Consistent marginals for the spin-3/2 Heisenberg bond-alternating chain with three-site exchange

Each cell n ∈ ℤ has spins aₙ and bₙ of length 3/2 (ħ = 1), and

H = Σₙ [−aₙ·bₙ + bₙ·aₙ₊₁ − 0.25 ({aₙ·bₙ, bₙ·aₙ₊₁} + {bₙ·aₙ₊₁, aₙ₊₁·bₙ₊₁})],

where braces are an anticommutator. Bound the ground-state energy per cell, e, by requiring a cluster's density matrix to look translation invariant.

Gaps and percentages come from the printed, rounded numbers, unless stated otherwise.

On the consecutive sites a₁, b₁, a₂, b₂, a₃ (written a₁…a₃), sharing each term equally among its copies gives

K = −(1/2) (a₁·b₁ + a₂·b₂) + (1/2) (b₁·a₂ + b₂·a₃) − (1/8) ({a₁·b₁, b₁·a₂} + {a₂·b₂, b₂·a₃}) − (1/4) {b₁·a₂, a₂·b₂},

whose translates add up to H. The lowest sectors of K begin at −7.750 for total spin ½ (20 multiplets), −8.2632 for 3/2 (34) and −7.233 for 5/2 (36). So e ≥ −8.264 (bounds are verified and rounded outwards). Averaged over translations, the true state has the same reduced density matrix (marginal) on a₁b₁a₂ and a₂b₂a₃, and minimizing ⟨K⟩ under that condition raises the bound to −8.143. To see what matters, each row below requires one more operator to have the same mean on all its copies in the cluster. Each was picked for its gain and simplicity, from up to 13 tried at that step. Any last rows that gained almost nothing are left out.

operator | copies' means in the previous optimal density matrix | e ≥ | part of the full gain so far | lost if only this row is dropped (from unrounded values)
aₙ·bₙ | −1.95, −2.61 | −8.155 | 90% | 17%
(aₙ·bₙ)² | 7.54, 7.43 | −8.150 | 94% | 3%
(bₙ·aₙ₊₁)³ | −34.75, −35.48 | −8.149 | 95% | 3%
(bₙ·aₙ₊₁)² | 10.392, 10.367 | −8.146 | 98% | 2%
(aₙ·bₙ)³ | −23.78, −23.86 | −8.145 | 98% | 0.6%

The multipliers of these conditions add terms that cancel between translates. Rounded, they give the certificate

K′ = 0.28 a₁·b₁ − 1.28 a₂·b₂ + 0.5 b₁·a₂ + 0.5 b₂·a₃ − 0.125 {a₁·b₁, b₁·a₂} − 0.125 {a₂·b₂, b₂·a₃} − 0.25 {b₁·a₂, a₂·b₂} + 0.16 (a₁·b₁)² − 0.16 (a₂·b₂)² + 0.06 (b₁·a₂)³ − 0.06 (b₂·a₃)³ + 0.22 (b₁·a₂)² − 0.22 (b₂·a₃)² + 0.02 (a₁·b₁)³ − 0.02 (a₂·b₂)³.

The lowest sectors of K′ begin at −7.551 for total spin ½, −8.1525 for 3/2 and −6.537 for 5/2. So e ≥ −8.153. The last row's −8.145 uses the multipliers before rounding, and the full −8.143 uses all the conditions, in separate certificates.

Matrix-product states of bond dimension χ give e ≤ −7.230 (χ = 2), −7.719 (χ = 4), −7.855 (χ = 8), −7.869 (χ = 16) and −7.871 (χ = 32). The best product state found has −5.063, so the correlation energy is about 2.808. The table's three lower bounds impose no condition, equal means for the terms of H, and equal marginals. The gap from the third to −7.871 is given relative to the correlation energy.

best cluster tried of each length | states | no condition | terms of H | marginals | gap | time
a₁…a₃ | 1024 | −8.264 | −8.154 | −8.143 | 9.7% | 0.3 s
a₁…b₃ | 4096 | −8.150 | −8.144 | −8.142 | 9.7% | 0.8 s

Hence −8.142 ≤ e ≤ −7.871. The lower bound comes from the marginals on a₁…b₃, by a separate certificate that is not printed. On a₁…b₃, operators outside H close 0.7% of the gap left at −8.144.

uncertified mean | optimum on 5 spins | on 6 | trial state
aₙ·bₙ | −2.492 | −2.493 | −2.380
bₙ·aₙ₊₁ | −3.164 | −3.166 | −3.134
{aₙ·bₙ, bₙ·aₙ₊₁} | 14.944 | 14.937 | 14.234
{bₙ·aₙ₊₁, aₙ₊₁·bₙ₊₁} | 14.937 | 14.937 | 14.234
(aₙ·bₙ)² | 7.493 | 7.498 | 7.040
(bₙ·aₙ₊₁)³ | −35.050 | −35.096 | −34.085
(bₙ·aₙ₊₁)² | 10.397 | 10.406 | 10.201
(aₙ·bₙ)³ | −23.822 | −23.840 | −22.160

The optimum has entropy 2.00 bits on a₁…a₃ but 2.55 on a₁b₁a₂, a drop that no translation-invariant state can have. On a₁…b₃ the drop is 2.9 bits.

With coefficient g on O = {aₙ·bₙ, bₙ·aₙ₊₁} + {bₙ·aₙ₊₁, aₙ₊₁·bₙ₊₁}, equal marginals within a₁…b₃ and freshly optimized trial states with χ ≤ 16 give:

g | e ≥ | e ≤ | product state | gap | ⟨O⟩ at the optimum | in the trial state
−0.125 | −4.564 | −4.446 | −2.531 | 6.2% | 25.697 | 24.691
−0.25 | −8.142 | −7.869 | −5.063 | 9.7% | 29.874 | 28.453
−0.375 | −11.928 | −11.472 | −7.594 | 12% | 30.569 | 29.085
−0.5 | −15.767 | −15.126 | −10.125 | 13% | 30.828 | 29.342
−0.75 | −23.503 | −22.491 | −15.188 | 14% | 31.019 | 29.542